An acceptor in a cubic valence band under uniaxial strain

The Luttinger parameters are γ₁ = 1, γ₂ = 0.05 and γ₃ = 0.4. With spin-3/2 matrices J, in effective atomic units, H = 0.5625p² − 0.05Σ_a p_a²J_a² − 0.4Σ_(a<b) p_ap_b(J_aJ_b + J_bJ_a) + 0.25J_z² − 1/r. Enclose E, the lowest level with F_z = L_z + J_z ≡ 3/2 mod 4 and even parity, in the 3D continuum.

Bounds, including intermediate ones, are rounded outwards (lower ones down, upper ones up). Gaps and percentages come from the printed numbers.

The bands' inverse masses are 0.9 and 1.1 along [001], and 0.2 and 1.8 along [111]. At p = 0 the states J_z = 3/2, 1/2, −1/2, −3/2 have energies 0.5625, 0.0625, 0.0625 and 0.5625, so the lowest edge is E₀ = 0.0625. The kinetic energy is ½p·Gp for a 12×12 matrix G, whose symmetric choice has eigenvalues −0.2083 (×4), 1.008 (×4), 2.1 (×2) and 2.3 (×2). The momenta commute, so −0.72iε_abc J_c + 0.47iε_abc J_c³ can be added to G_ab for free, which makes them 0.1920 (×4), 0.2043 (×4), 2.29875 (×2) and 2.90875 (×2).

The kinetic energy is at least 0.0955p², and the sector's lowest Coulomb level has n = 1, so E ≥ −1/(2·0.191·1²) + 0.0625 ≥ −2.5554. From above, the trial function e^(−λr) with nℓ, m, spin = 1s, 0, 3/2 has ⟨H⟩ = 0.5λ² − λ + 0.5625, and λ = 1 gives E ≤ 0.0625.

To prove E ≥ ε, show that H − ε has no negative eigenvalue. For a share t of the kinetic energy, write H − ε = [t(p² + λ²)/2 − 1/r] + W. The bracket is diagonal in the Sturmians, which are Coulomb functions with the common exponent λ and ⟨1/r⟩ = 1. Its entries are tλn − 1, with n = radial nodes + ℓ + 1, so only the first few are negative. W is a sum of squares ‖Xψ‖². Projecting each Xψ on a few Sturmians can only lower it, and leaves a finite matrix (Bazley–Fox).

Take t = 0.19, λ = 3.6 and ε = −1.1688, so that W = ½p·(G − 0.19)p + diag(0.5001, 0.0001, 0.0001, 0.5001). Drop the last term, which is positive. Let c₁ to c₈ be ψ's coefficients on (nℓ, m, spin) = (1s, 0, 3/2), (2s, 0, 3/2), (3s, 0, 3/2), (3d, 2, −1/2), (3d, 1, 1/2), (3d, 0, 3/2), (3d, −1, −3/2), (3d, −2, −1/2). The bracket is nonnegative on all others, and on these it gives
  −0.316c₁² + 0.368c₂² + 1.052c₃² + 1.052c₄² + 1.052c₅² + 1.052c₆² + 1.052c₇² + 1.052c₈².
Projected on n ≤ 2, the term in p·(G − t)p adds
  1.094(c₁ − (√3/3)c₃ + (10√3/27)c₄ − 1.140c₅ + (10√6/243)c₆ − (70√3/243)c₈)²
  + 0.3758(c₄ − 0.05057c₅ + 1.336c₆ + 0.9315c₈)²
  + 0.3509(c₅ + 1.324c₆ − 1.555c₇ − 1.723c₈)²
  + 0.07124(c₆ − 0.7710c₇ − 0.8134c₈)²
  + 0.06680(c₇ + 1.539c₈)²
  + 0.06540(c₈)².
The sum has the diagonal 0.778, 0.368, 1.42, 1.88, 2.83, 2.42, 2.01, 2.96. Eliminating c₈ down to c₁ gives the pivots 2.96, 1.61, 2.12, 2.64, 1.45, 1.18, 0.368, 0.017. With no negative pivots, E ≥ −1.1688.

Now every square is projected on n ≤ N + 1 and ℓ ≤ max ℓ + 1. The upper bound is Rayleigh–Ritz's on n ≤ N, with its own λ, and both are checked in interval arithmetic.
N | max ℓ | functions | λ | t | lower | upper | gap/binding | seconds, given λ
1 | 0 | 1 | 3.5 | 0.17 | −0.98 | 0.07 | 2.3 | 0.1
2 | 1 | 2 | 3 | 0.19 | −0.84 | 0.07 | 2.0 | 0.1
3 | 2 | 8 | 3 | 0.15 | −0.62 | −0.314 | 0.68 | 0.1
5 | 4 | 29 | 2.5 | 0.16 | −0.465 | −0.369 | 0.21 | 0.1
7 | 5 | 59 | 3 | 0.1 | −0.426 | −0.375 | 0.11 | 0.1
10 | 6 | 156 | 4 | 0.057 | −0.3997 | −0.3874 | 0.027 | 0.2
14 | 7 | 268 | 5 | 0.036 | −0.3938 | −0.3884 | 0.012 | 0.4
20 | 8 | 640 | 6 | 0.025 | −0.3910 | −0.3897 | 0.0029 | 2
The binding energy obeys 0.4522 ≤ E₀ − E ≤ 0.4535, and relative gaps use its lower end. The earlier lower bounds fall short of the best upper one by 479% (G's least eigenvalue) and 172% (the worked projection).

Keeping only the lowest angular momenta, at N = 14 and the same λ, with t searched afresh:
max ℓ | its weight in ψ at N = 20 (uncertified) | lower | upper
0 | 0.6701 | −0.94 | 0.07
2 | 0.3061 | −0.52 | −0.334
4 | 0.0199 | −0.406 | −0.377

The best Ritz function's moments (uncertified), with the first trial's in brackets, are ⟨1/r⟩ ≈ 1.59 (1.00), ⟨r⟩ ≈ 1.07 (1.50), ⟨p²⟩ ≈ 4.55 (1.00), ⟨J_z⟩ ≈ 1.08 (1.50) and ⟨J_z²⟩ ≈ 1.63 (2.25).

Other levels, bounded the same way:
sector | level | lower | upper | level − E ≥ | ≤
F_z ≡ 1/2 mod 4, even | 1 | −0.6862 | −0.6838 | −0.2965 | −0.2928
F_z ≡ 3/2 mod 4, odd | 1 | −0.11982 | −0.11958 | 0.26988 | 0.27142
F_z ≡ 1/2 mod 4, odd | 1 | −0.11705 | −0.11680 | 0.27265 | 0.27420

Varying the coefficient of J_z²:
coefficient of J_z² | E₀ | binding at least | at most
0 | 0 | 0.8263 | 0.8292
0.125 | 0.03125 | 0.6317 | 0.6353
0.25 | 0.0625 | 0.4522 | 0.4535
1 | 0.25 | 0.05905 | 0.05914